Classical Heisenberg spins on the Shastry–Sutherland lattice, with J₁, J₂, J₄, J₆ and J₇

The infinite Shastry–Sutherland lattice has sites (1,−2), (−2,−1), (2,1), (−1,2), repeated with periods (6,0) and (0,6), with metric R² = x² + y². Each site has a classical unit vector S in three dimensions, and H = Σ J Sᵢ·Sⱼ, counting each pair once, with couplings labelled by symmetry class.

class | R² | example | pairs per site
1 | 8 | (4,−1) to (2,1) | 1/2
2 | 10 | (2,1) to (−1,2) | 2
4 | 32 | (1,−2) to (5,2) | 1/2
6 | 36 | (−4,1) to (2,1) | 2
7 | 58 | (−5,−2) to (2,1) | 2

Bound the ground-state energy per site, E₀, for (J₁, J₂, J₄, J₆, J₇) = (3, −2, 1, −1, −1), (−20, −6, 10, 7, 5), (8, 5, −3, −2, −2) and (−3, −1, −1, 1, −1).

Decimal bounds are rounded outwards (lower ones down, upper ones up). The field that saturates the spins is rounded up, and gaps come from the printed bounds.

The Luttinger–Tisza method relaxes |S| = 1 on every site to ⟨|S|²⟩ = 1 on average. The energy is then a quadratic form in Fourier modes, so E₀ ≥ min λ(k), where λ is the lowest eigenvalue of Λ = ½ Σ J e^(ik·r), summed over the separations r from one sublattice to another. Here k·r = ux + vy, and the sublattices are those of (2,1), (1,−2), (−1,2) and (−2,−1). The nonzero upper entries are
Λ₁₁ = Λ₂₂ = Λ₃₃ = Λ₄₄ = J₆(cos 6u + cos 6v)
Λ₁₂ = Λ₃₄ = (1/2)J₂(e^(i(−u+3v)) + e^(i(−u−3v))) + (1/2)J₇(e^(i(−7u+3v)) + e^(i(−7u−3v)))
Λ₁₃ = Λ₂₄ = (1/2)J₂(e^(i(3u+v)) + e^(i(−3u+v))) + (1/2)J₇(e^(i(3u+7v)) + e^(i(−3u+7v)))
Λ₁₄ = (1/2)J₁ e^(i(2u−2v)) + (1/2)J₄ e^(i(−4u+4v))
Λ₂₃ = (1/2)J₁ e^(i(−2u−2v)) + (1/2)J₄ e^(i(4u+4v))

Symmetric points of the zone, with some exact eigenvalues, are:
k₁ = (0°, 0°): (J₁ − 4J₂ + J₄ + 4J₆ − 4J₇)/2, (4J₆ − J₁ − J₄)/2 (×2), (J₁ + 4J₂ + J₄ + 4J₆ + 4J₇)/2
k₂ = (30°, 0°)
k₃ = (30°, 30°): (−J₁ − J₄ − 4J₆)/2 (×2), (J₁ + J₄ − 4J₆)/2 (×2)

For (3, −2, 1, −1, −1), in terms of each class's mean C = ⟨Sᵢ·Sⱼ⟩, the energy per site is E = (3/2)C₁ − 4C₂ + (1/2)C₄ − 2C₆ − 2C₇ ≥ −10. A squared sum of the spins a, b, c, … of a cluster is never negative, and averaging it over the cluster's symmetry images constrains these means. Brackets give the classes of its pairs. Elaborate squares can do better than simple ones, but are listed only where they match the best bound from λ.
On the triangle a (1,−2), b (2,1), c (8,1) [ab in class 2; bc in 6; ac in 7], ⟨|a + b − 2c|²⟩ = 6 + 2C₂ − 4C₆ − 4C₇, so L₁ = 3 + C₂ − 2C₆ − 2C₇ ≥ 0.
On the triangle a (2,1), b (−1,2), c (1,4) [bc in 1; ab, ac in 2], L₂ = ⟨|b + c − a|²⟩ = 3 + 2C₁ − 4C₂ ≥ 0.
On the rhombus a (1,−2), b (4,−1), c (2,1), d (5,2) [bc in 1; ab, ac, bd, cd in 2; ad in 4], ⟨|b + c − a − d|²⟩ = 4 + 2C₁ − 8C₂ + 2C₄, so L₃ = 2 + C₁ − 4C₂ + C₄ ≥ 0.
On a (1,−2), b (2,1), c (1,4), d (−2,5) [ab, bc, cd in 2; bd in 4; ac in 6; ad in 7], ⟨|a + b − c − d|²⟩ = 4 + 2C₂ − 2C₄ − 2C₆ − 2C₇, so L₄ = 2 + C₂ − C₄ − C₆ − C₇ ≥ 0. So E + 37/6 = (2/3)L₁ + (1/6)L₂ + (7/6)L₃ + (2/3)L₄ ≥ 0.
In floating point, λ = −6, −1.4142, 0 at the symmetric points. The least found is −6, at k₁. A grid of N steps along each reciprocal period misses at most B(2π/N)²/8, where B sums bounds on Λ's second derivatives in those phases. With B = 64/9, the grids N = 8, 64, 8192 (refined only where needed, in interval arithmetic) each have the least λ = −6, and so prove E₀ ≥ −6.55, −6.0086, −6.0001, in 0.9 s.
Collinear spins at azimuth k·r + φ on the site at r (one φ for each sublattice), with k = (0°, 0°), φ = (0°, 0°, 0°, 0°), all at polar angle 90° (as whenever none is given), have C = (1, 1, 1, 1, 1) and E = −6. So −6.0001 ≤ E₀ ≤ −6. Relative to the size of the upper bound, the gaps were 67% (bonds), 2.8% (squares) and 0.0017% (Luttinger–Tisza, all from the grid and rounding).

For (−20, −6, 10, 7, 5), E = −10C₁ − 12C₂ + 5C₄ + 14C₆ + 10C₇ ≥ −51.
On (1,−2), (8,1), (1,4) [ac in 6; ab, bc in 7], L₅ = ⟨|a + b + c|²⟩ = 3 + 2C₆ + 4C₇ ≥ 0.
On the sites of L₄, ⟨|b + d − a − c|²⟩ = 4 − 6C₂ + 2C₄ + 2C₆ − 2C₇, so L₆ = 2 − 3C₂ + C₄ + C₆ − C₇ ≥ 0.
On a (−5,−2), b (1,−2), c (2,1), d (−2,5) [bc in 2; cd in 4; ab in 6; ac, ad, bd in 7], ⟨|a + b + c + d|²⟩ = 4 + 2C₂ + 2C₄ + 2C₆ + 6C₇, so L₇ = 2 + C₂ + C₄ + C₆ + 3C₇ ≥ 0. So E + 32 = 3L₅ + (17/4)L₆ + (3/4)L₇ + 10(1 − C₁) + 3(1 + C₆) ≥ 0.
Here λ = 7, −18.6011, −19 at the symmetric points. The least found is −25.9337, at k = (20.4°, 20.4°). With B = 361/9, the grids N = 8, 64, 8192 have the least λ = −25.3611, −25.9253, −25.9337, and so prove E₀ ≥ −28.5, −25.974, −25.9338. The eigenvector there would need |S|² = (0.59, 1.41, 1.41, 0.59) on the sublattices.
Coplanar spins with k = (20.8°, 20.8°), φ = (0°, −23.8°, 23.8°, 0°) have C = (0.90655, 0.32988, 0.08548, −0.57071, −0.45539) and E ≤ −25.1405. Noncoplanar spins, optimized in the 36-site cell with periods (18,0), (0,18) (directions not listed), have C = (0.923285, 0.330489, −0.143705, −0.493206, −0.457089) and E ≤ −25.3930. So −25.9338 ≤ E₀ ≤ −25.3930. The gaps were 101% (bonds), 26% (squares) and 2.1% (Luttinger–Tisza). The lower bound used only ⟨|S|²⟩ = 1, so it holds for every mode. The uniform mode has eigenvalue 7, so at magnetization M, E ≥ −25.9338 + 32.9338M², and a field h ≥ 65.87, which adds −hM, saturates the spins.

For (8, 5, −3, −2, −2), E = 4C₁ + 10C₂ − (3/2)C₄ − 4C₆ − 4C₇ ≥ −47/2.
On a (−2,−1), b (4,−1), c (2,1), d (5,2), e (1,4) [bc in 1; bd, cd, ce in 2; ac, de in a further class 3, with R² = 20; ae, be in a further class 5, with R² = 34; ab in 6; ad in 7], L₈ = ⟨|b + c + d + e − a|²⟩ = 5 + 2C₁ + 6C₂ − 2C₆ − 2C₇ ≥ 0.
On the sites of L₂, L₉ = ⟨|a + b + c|²⟩ = 3 + 2C₁ + 4C₂ ≥ 0.
On a (1,−2), b (−2,−1), c (4,−1), d (2,1), e (5,2), f (1,4) [cd in 1; ab, ac, ad, ce, de, df in 2; bd, ef in 3; ae in 4; bf, cf in 5; af, bc in 6; be in 7], ⟨|c + d + e + f − a − b|²⟩ = 6 + 2C₁ + 4C₂ − 2C₄ − 4C₆ − 2C₇, so L₁₀ = 3 + C₁ + 2C₂ − C₄ − 2C₆ − C₇ ≥ 0.
On a (1,−2), b (2,1), c (5,2), d (−2,5) [ab, bc in 2; ac, bd in 4; ad, cd in 7], L₁₁ = ⟨|a + b + c − 2d|²⟩ = 7 + 4C₂ − 2C₄ − 8C₇ ≥ 0. So E + 52/5 = (4/5)L₈ + (11/20)L₉ + (6/5)L₁₀ + (3/20)L₁₁ + (1/10)(1 + C₁) ≥ 0.
Here λ = −15/2, −8.9022, 3/2 at the symmetric points. The least found is −9.2644, at k = (22°, 0°). With B = 139/9, the grids N = 8, 64, 8192 have the least λ = −9.2623, −9.2631, −9.26436, and so prove E₀ ≥ −10.5, −9.282, −9.2644.
Coplanar spins with k = (0°, −38°), φ = (0°, 180°, −100.5°, 79.5°) have C = (−0.90996, −0.17111, 0.30071, 0.16543, 0.70015) and E ≤ −9.2643. So −9.2644 ≤ E₀ ≤ −9.2643. The gaps were 154% (bonds), 12% (squares) and 0.0011% (Luttinger–Tisza, all from the grid and rounding).

For (−3, −1, −1, 1, −1), E = −(3/2)C₁ − 2C₂ − (1/2)C₄ + 2C₆ − 2C₇ ≥ −8.
On a (1,−2), b (2,1), c (8,1), d (1,4) [ab, bd in 2; ad, bc in 6; ac, cd in 7], ⟨|b + c − a − d|²⟩ = 4 − 4C₂ + 4C₆ − 4C₇, so L₁₂ = 1 − C₂ + C₆ − C₇ ≥ 0. So E + 4 = 2L₁₂ + (3/2)(1 − C₁) + (1/2)(1 − C₄) ≥ 0.
Here λ = −4, −1, −4 at the symmetric points. The least found is −4, at k₁ and k₃.
Coplanar spins with k = (30°, 30°), φ = (0°, 180°, −60°, 0°) have C = (1, 0, 1, −1, 0) and E = −4. So E₀ = −4. The gaps were 100% (bonds) and 0 (squares).